Local energies of the spin-1 Heisenberg bond-alternating chain with single-ion anisotropy

Each cell n ∈ ℤ has spins aₙ and bₙ of length 1 (ħ = 1), and

H = Σₙ [aₙ·bₙ − 2 bₙ·aₙ₊₁ + 2 [(aᶻₙ)² + (bᶻₙ)²]].

Bound the ground-state energy per cell, e, by Barta's inequality with Jastrow functions.

Bounds are rounded outwards (lower ones down, upper ones and ⟨H⟩ up). Gaps come from the printed bounds.

Turning a₁, b₂, a₃, b₄, … by π about z leaves no positive off-diagonal element. The ground state is then nonnegative, so for any ψ > 0, e is an average of the local energy Hψ/ψ per cell over configurations, and at least its minimum. For spins of length s and z component m, put ψ = φ Π √binomial(2s, s + m). A step from m to m ± 1 then contributes s ∓ m in place of a square root. A pattern lists the sites in the order a₁, b₁, a₂, … and repeats. In patterns, +, 0 and − are m = 1, 0 and −1.

For φ = 1 the local energy is 3 on ++, −1 on +0, −3 on 00, 1 on +++0 and −2 on +000, and a search of all patterns finds nothing lower than −3.

For φ = Πₙ u^((aᶻₙ)² + (bᶻₙ)²), lowering aᶻₙ and raising bᶻₙ multiplies φ by u^(−2aᶻₙ + 2bᶻₙ + 2); lowering bᶻₙ and raising aᶻₙ₊₁, by u^(−2bᶻₙ + 2aᶻₙ₊₁ + 2) (with the values before the move).

pattern | local energy | at u = 9/10
++ | 3 | 3.0000
+0 | −1 | −1.0000
+− | 5 − 6u⁻² | −2.4074
00 | −3u² | −2.4300
+−00 | −0.5 − u⁻² − 0.5u² | −2.1396

Each piece of the local energy depends on at most two consecutive spins, so a configuration is a path through overlapping words, and the lowest is a cycle. The table shows a few, including the lowest from a search of them all, the pattern 00, so e ≥ −2.43.

For φ = Πₙ u^((aᶻₙ)² + (bᶻₙ)²) v^(aᶻₙbᶻₙ) w^(bᶻₙaᶻₙ₊₁), lowering aᶻₙ and raising bᶻₙ multiplies φ by u^(−2aᶻₙ + 2bᶻₙ + 2) v^(aᶻₙ − bᶻₙ − 1) w^(−bᶻₙ₋₁ + aᶻₙ₊₁); lowering bᶻₙ and raising aᶻₙ₊₁, by u^(−2bᶻₙ + 2aᶻₙ₊₁ + 2) v^(−aᶻₙ + bᶻₙ₊₁) w^(bᶻₙ − aᶻₙ₊₁ − 1).

pattern | local energy | at u = 18/23, v = 16/19, w = 23/24
++ | 3 | 3.0000
+0 | 2 − w − 2v | −0.6425
+− | 5 − 2u⁻²vw² − 4u⁻²v²w | −1.9638
00 | −u²v⁻¹ − 2u²w⁻¹ | −2.00553
+−−+ | 1 − 2u⁻²vw⁻² | −1.9942
+0−+0− | 1 − (4/3)u⁻²w − (2/3)u⁻²v | −2.0029

With words of four spins, the search finds no cycle below the pattern 00, so e ≥ −2.0056.

A matrix-product state of bond dimension 32 gives e ≤ −1.695. Each row below optimizes one factor for every product of z components of its type and of even degree. Distances count places in the order above. The factors printed above were simplified, so a row of the same type can do better. A gap is the distance to −1.695 as a fraction of that bound's depth below the infinite-temperature energy of 8/3.

products | factors | e ≥ | gap | some lowest patterns | ⟨H⟩ in ψ | time
one site | 2 | −2.425 | 17% | 00, −+ | −1.178 | 0.01 s
pairs, distance ≤ 1 | 4 | −2.005 | 7.1% | +−, 00, −+ | −1.415 | 0.02 s
pairs, distance ≤ 2 | 6 | −1.991 | 6.8% | +−, 00, −+ | −1.42899 | 0.02 s
pairs, distance ≤ 3 | 8 | −1.926 | 5.3% | +−, 00, −+ | −1.533 | 0.2 s
degree ≤ 4, distance ≤ 1 | 6 | −2.00001 | 7.0% | 00, +−00, +−−+ | −1.400 | 0.03 s
degree ≤ 4, distance ≤ 2 | 16 | −1.866 | 3.9% | 00, −+, ++−− | −1.478 | 0.06 s

So local energies and that state give −1.866 ≤ e ≤ −1.695. The lower bound comes from the optimized factors of the row “degree ≤ 4, distance ≤ 2”, by a separate certificate that is not printed. For comparison, locally translation-invariant density matrices on six spins give e ≥ −1.763 (1 s), a gap of 0.068, which is 2.5 times narrower than the 0.171 of local energies. Altogether, with those density matrices, −1.763 ≤ e ≤ −1.695.